Exactly solvable pieces for the spin-1/2 Heisenberg model on the ruby lattice, J = (−1, 1)

Spins 1/2 sit on the infinite ruby lattice (3.4.6.4). Its 2D cell has six sites (A1 to A6), and A4(0,1) is A4 shifted by (0,1) cells. Each cell's twelve bonds form two symmetry classes:
class 1, J₁ = −1: A1–A3, A1–A6, A2–A4, A2–A5, A3–A6, A4–A5 (making triangles)
class 2, J₂ = 1: A1–A2, A1–A4(0,1), A2–A3(−1,0), A3–A5(0,1), A4–A6(−1,0), A5–A6 (making hexagons)
H = Σ J Sᵢ·Sⱼ counts each bond once, with ħ = 1. Bound the ground-state energy per site, e.

Decimal bounds are rounded outwards (lower ones down, upper ones up). Gaps and percentages come from the printed numbers.

Let cₖ be the mean of ⟨S·S⟩ over class k. The classes have 1 and 1 bonds per site, so e = −c₁ + c₂. An operator inequality on a small piece, averaged over its symmetry copies, constrains c₁ and c₂ in any state. Minimizing e under such constraints gives a lower bound. A piece's sites are numbered as listed, and a sum of spins shares its letter with its quantum number.

Single bonds allow −3/4 ≤ c₁, c₂ ≤ 1/4, so e ≥ −1, with the optimum c = (1/4, −3/4).

Stars.
(a) On the two-arm star {A1, A2, A4(0,1)}, K = S₂+S₃ and T = S₁+K give S₁·K = (1/2)T(T+1) − (1/2)K(K+1) − 3/8, with minimum −1 at (K, T) = (1, 1/2) (next 0 at (0, 1/2), then 1/2 at (1, 3/2)). Its two bonds of class 2 give 2c₂ ≥ −1, which the last optimum's −3/2 violates.
By c₁ ≤ 1/4 and (a), e = (−c₁) + (1/2)(2c₂) ≥ −1/4 − 1/2 = −3/4, now at c = (1/4, −1/2).

Simplices gain nothing, as c = (1/4, −1/2) still satisfies the one inequality kept for these pieces: 3c₁ ≥ −3/4, from equal weights on the triangle {A1, A3, A6}.

Complete multipartite pieces gain nothing, as c = (1/4, −1/2) still satisfies the one inequality kept for these pieces: 2c₁ + 2c₂ ≥ −2, from equal weights on the square {A1, A5, A2, A6} (opposite corners first).

Pieces with weighted inner bonds gain nothing, as c = (1/4, −1/2) still satisfies all 5 inequalities kept for these pieces, which aren't listed here.

Trial states give upper bounds.
Put A2, A4 and A5 down and A1, A3 and A6 up in every cell. Then 0 of 6 and 6 of 6 bonds are antiparallel, so c = (1/4, −1/4) and e ≤ −1/2 = −0.5.
On each antiparallel bond, with i up and j down, now apply exp(−2iθ SˣᵢSʸⱼ), and write s = sin θ, u = cos θ. These gates commute, and a partner of spin S shortens a site's mean spin by u^(2S). Summing 2S over a site's partners gives m = 2. With g = uᵐ⁻¹, a gated bond's ⟨S·S⟩ is multiplied by gᵢgⱼ + s(gᵢ + gⱼ), and any other's by u^(2S) for each partner that its ends don't share:
  c₁ = (1/4)u⁴
  c₂ = −(1/4)u² − (1/2)su
At s = 0.3, c ≈ (0.2070, −0.3706) and e ≤ −0.5776.

Each row keeps the pieces above it, except in the last column. Gaps run from the exact fractions above to the −0.5776 of the gated state, relative to its magnitude.
pieces added | inequalities kept for these pieces (the strongest for each left side) | e ≥ | gap | e ≥ from these and single bonds
single bonds | 4 | −1.0000 | 73% | −1.0000
stars | 5 | −0.7500 | 30% | −0.7500
simplices | 1 | −0.7500 | 30% | −1.0000
complete multipartite pieces | 1 | −0.7500 | 30% | −1.0000
pieces with weighted inner bonds | 5 | −0.7500 | 30% | −1.0000
Of the inequalities kept in all rows together, nine aren't printed above, as no bound in the table needs them.

So −0.7500 ≤ e ≤ −0.5776. The gated state leaves slack 0.0430 in c₁ ≤ 1/4 and 0.2588 in (a). Multiplied by 1 and 1/2, that is 25% and 75% of the gap of 0.1724. With e ≤ −0.5776, single bonds and the lettered inequalities force c₁ ≥ 0.077; −0.500 ≤ c₂ ≤ −0.327. Separable pairs have c₂ ≥ −1/4, so there are entangled bonds in class 2.